Exactly solvable pieces for the spin-1/2 Heisenberg model on the doubly decorated square lattice, J = (1, 3/4)

Spins 1/2 sit on the infinite square lattice with two extra sites in a row on every bond. Its 2D cell has five sites (A, B1 to B4), and B2(−1,0) is B2 shifted by (−1,0) cells. Each cell's six bonds form two symmetry classes:
class 1, J₁ = 1: A–B1, A–B2, A–B3, A–B4 (making four-arm stars)
class 2, J₂ = 3/4: B1–B2(−1,0), B3–B4(0,−1) (making dimers)
H = Σ J Sᵢ·Sⱼ counts each bond once, with ħ = 1. Bound the ground-state energy per site, e.

Decimal bounds are rounded outwards (lower ones down, upper ones up). Gaps and percentages come from the printed numbers.

Let cₖ be the mean of ⟨S·S⟩ over class k. The classes have 4/5 and 2/5 bonds per site, so e = (4/5)c₁ + (3/10)c₂. An operator inequality on a small piece, averaged over its symmetry copies, constrains c₁ and c₂ in any state. Minimizing e under such constraints gives a lower bound. A piece's sites are numbered as listed, and a sum of spins shares its letter with its quantum number.

Single bonds allow −3/4 ≤ c₁, c₂ ≤ 1/4, so e ≥ −33/40, with the optimum c = (−3/4, −3/4).

Stars.
(a) On the two-arm star {B1, A, B2(−1,0)}, K = S₂+S₃ and T = S₁+K give S₁·K = (1/2)T(T+1) − (1/2)K(K+1) − 3/8, with minimum −1 at (K, T) = (1, 1/2) (next 0 at (0, 1/2), then 1/2 at (1, 3/2)). Its bonds 1–2 (class 1) and 1–3 (class 2) give c₁ + c₂ ≥ −1, which the last optimum's −3/2 violates.
(b) On the four-arm star {A, B1, B2, B3, B4}, K = S₂+S₃+S₄+S₅ and T = S₁+K give S₁·K = (1/2)T(T+1) − (1/2)K(K+1) − 3/8, with minimum −3/2 at (K, T) = (2, 3/2) (next −1 at (1, 1/2), then 0 at (0, 1/2)). Its four bonds of class 1 give 4c₁ ≥ −3/2, which the last optimum's −3 violates.
By (a) and (b), e = (3/10)(c₁ + c₂) + (1/8)(4c₁) ≥ −3/10 − 3/16 = −39/80, now at c = (−3/8, −5/8).

Trial states give upper bounds.
Put B1, B2, B3 and B4 down and A up, reversing with each step along the first or second axis. Then 4 of 4 and 2 of 2 bonds are antiparallel, so c = (−1/4, −1/4) and e ≤ −11/40 = −0.275.
On each antiparallel bond, with i up and j down, now apply exp(−2iθ SˣᵢSʸⱼ), and write s = sin θ, u = cos θ. These gates commute, and a partner of spin S shortens a site's mean spin by u^(2S). Summing 2S over a site's partners gives m = 4 (A) and 2 (B1, B2, B3, B4). With g = uᵐ⁻¹, a gated bond's ⟨S·S⟩ is multiplied by gᵢgⱼ + s(gᵢ + gⱼ):
  c₁ = −(1/4)u⁴ − (1/4)su − (1/4)su³
  c₂ = −(1/4)u² − (1/2)su
At s = 0.4, c ≈ (−0.34504, −0.39330) and e ≤ −0.3940.
Or isolate the bonds {A, B2} and {A(0,1), B1(0,1)} and the bonds {B1, B2(−1,0)}, {B3, B4(0,−1)} and {B4, B3(0,1)}, repeated by (1,1) and (1,−1). Rotation-averaged ground states make all other bonds vanish. So e ≤ (−2 × 3/4 − 3 × 9/16)/10 = −51/160 = −0.31875.

Each row keeps the pieces above it, except in the last column. Gaps run from the exact fractions above to the −0.3940 of the gated state, relative to its magnitude.
pieces added | inequalities kept for these pieces (the strongest for each left side) | e ≥ | gap | e ≥ from these and single bonds
single bonds | 4 | −0.8250 | 109% | −0.8250
stars | 2 | −0.4875 | 24% | −0.4875

So −0.4875 ≤ e ≤ −0.3940. The gated state leaves slack 0.2617 in (a) and 0.1198 in (b). Multiplied by 3/10 and 1/8, that is 84% and 16% of the gap of 0.0935. With e ≤ −0.3940, the inequalities above force −0.375 ≤ c₁ ≤ −0.211; c₂ ≤ −0.313. Separable pairs have c₂ ≥ −1/4, so there are entangled bonds in class 2.